A pseudospin-7/2 Bose gas with collision energies 2, 5, 0, 3: bounds for all particle numbers

N bosons share the 8 states of a pseudospin f = 7/2, such as the lowest Landau level of a sphere with 7 vortices. With n_F the number of pairs of total spin F = 1, 3, 5, 7,
H = 2 n₁ + 5 n₃ + 3 n₇.
Bound the ground-state energy E_N for every N, and the energy per pair e = lim 2E_N/N².

Bounds are rounded outwards (lower ones down, upper ones up). Gaps and percentages come from the printed numbers, and pair fractions are rounded to sum to 1.

The energy per pair is linear in the fractions x_F of pairs with each F, and any condensate bounds it from above. In one Zeeman state the x_F are squared Clebsch–Gordan coefficients, and the energies are about 3 for |7/2⟩, 1.615 for |5/2⟩, 2.837 for |3/2⟩ and 2.514 for |1/2⟩. The lowest has x = (0, 0, 6/13, 7/13). Among all superpositions of two Zeeman states, the following have the two lowest interior minima. The state √p |5/2⟩ + √(1 − p) |−3/2⟩ has (21/13) p² + (1217/429) (1 − p)² + (6106/3003) p(1 − p), which is at most 1.468 at p = 0.752. The state √p |7/2⟩ + √(1 − p) |1/2⟩ has 3 p² + (7549/3003) (1 − p)² + (15/13) p(1 − p), which is at most 1.654 at p = 0.444. Varying all 8 amplitudes gives e ≤ 1.468, with x ≈ (0.107, 0.030, 0.495, 0.368).

For k = 1, …, 7, the rank-k multipole's square, N + 2 Σ R_k(F) n_F with the 6j symbol R_k(F) = 8{7/2 7/2 F; 7/2 7/2 k}, isn't negative. So G_k = Σ R_k(F) x_F ≥ −1/(N − 1), which tends to 0. Minimizing over the x_F under such conditions bounds e from below. Start from e ≥ 0 at x₅ = 1, and each time impose the violated one that gains most.
1. G₂ = (85 x₁ + 5 x₃ − 55 x₅ + 49 x₇)/105 is −11/21 there. Imposing G₂ ≥ 0 gives e ≥ 0.785, at x₁ = 11/28 and x₅ = 17/28. In its place, G₁ (which was −0.048) would give 0.173 and G₃ (which was −0.013) would give 0.156.
2. G₃ = (−143 x₁ + 93 x₃ − 3 x₅ + 49 x₇)/231 is −0.251 there. Imposing G₃ ≥ 0 gives e ≥ 1.348, at x₁ = 7/60, x₅ = 133/260 and x₇ = 29/78. In its place, G₁ (which was −0.40) would give 1.190 and G₆ (which was −0.056) would give 1.173.
All 7 now hold. As Σ x_F = 1,
2 x₁ + 5 x₃ + 3 x₇ = 263/195 + (131/52) G₂ + (583/260) G₃ + (92/35) x₃,
so for every N, (263/195) N(N − 1) − (619/130) N ≤ 2E_N ≤ 1.468 N(N − 1).

Unrounded, the best condensate has G₁ ≈ 0.14, G₂ ≈ 9.4×10⁻⁷, G₃ ≈ 0.018, G₄ ≈ 0.27, G₅ ≈ 0.18, G₆ ≈ 0.042, G₇ ≈ 0.097. With its energy rounded up to 1.468, the excess of 0.12 over 1.348 comes from the certificate's terms (multiplier times value in the unrounded state), led by (92/35)·0.0299 for x₃ (65%) and (583/260)·0.0178 for G₃ (33%). The other 2% is rounding.

Any q of the bosons have at least the q-particle ground energy, so that energy per pair also bounds e. It can be taken for the plain H, or after subtracting the best multiples of the G_k.
q | levels | e ≥, plain | e ≥, with G_k | gap | time
2 | 4 | 0.000 | 1.348 | 13% | <1 ms
3 | 10 | 0.770 | 1.348 | 13% | 80 ms
4 | 24 | 0.967 | 1.348 | 13% | 0.1 s
6 | 94 | 1.147 | 1.369 | 11% | 0.3 s
8 | 289 | 1.235 | 1.382 | 9.3% | 0.5 s
Gaps are shares of 43/18 − 1.468, the gain over the mean pair energy. So 1.382 ≤ e ≤ 1.468, with the lower bound from the row q = 8, whose own certificate isn't printed. With the energy capped at that upper bound, the linear program proves that the optimal condensate has 0.058 ≤ x₁ ≤ 0.131 and a spin per boson, √(15.75 G₁), of 1.11 to 2.08.

At finite N, the bounds on E_N are:
N | ≥ (same certificate) | ≥ (linear program at this N) | ≤ (diagonalization) | ≤ (condensate)
6 | 5.9 | 8.2 | 17.3 | 22.1
8 | 18.7 | 20.5 | 34.6 | 41.2
9 | 27.1 | 28.4 | 45.5 | 52.9
12 | 60.4 | 60.4 | 86.9 | 96.9
16 | 123.7 | 123.7 | 162.9 | 176.2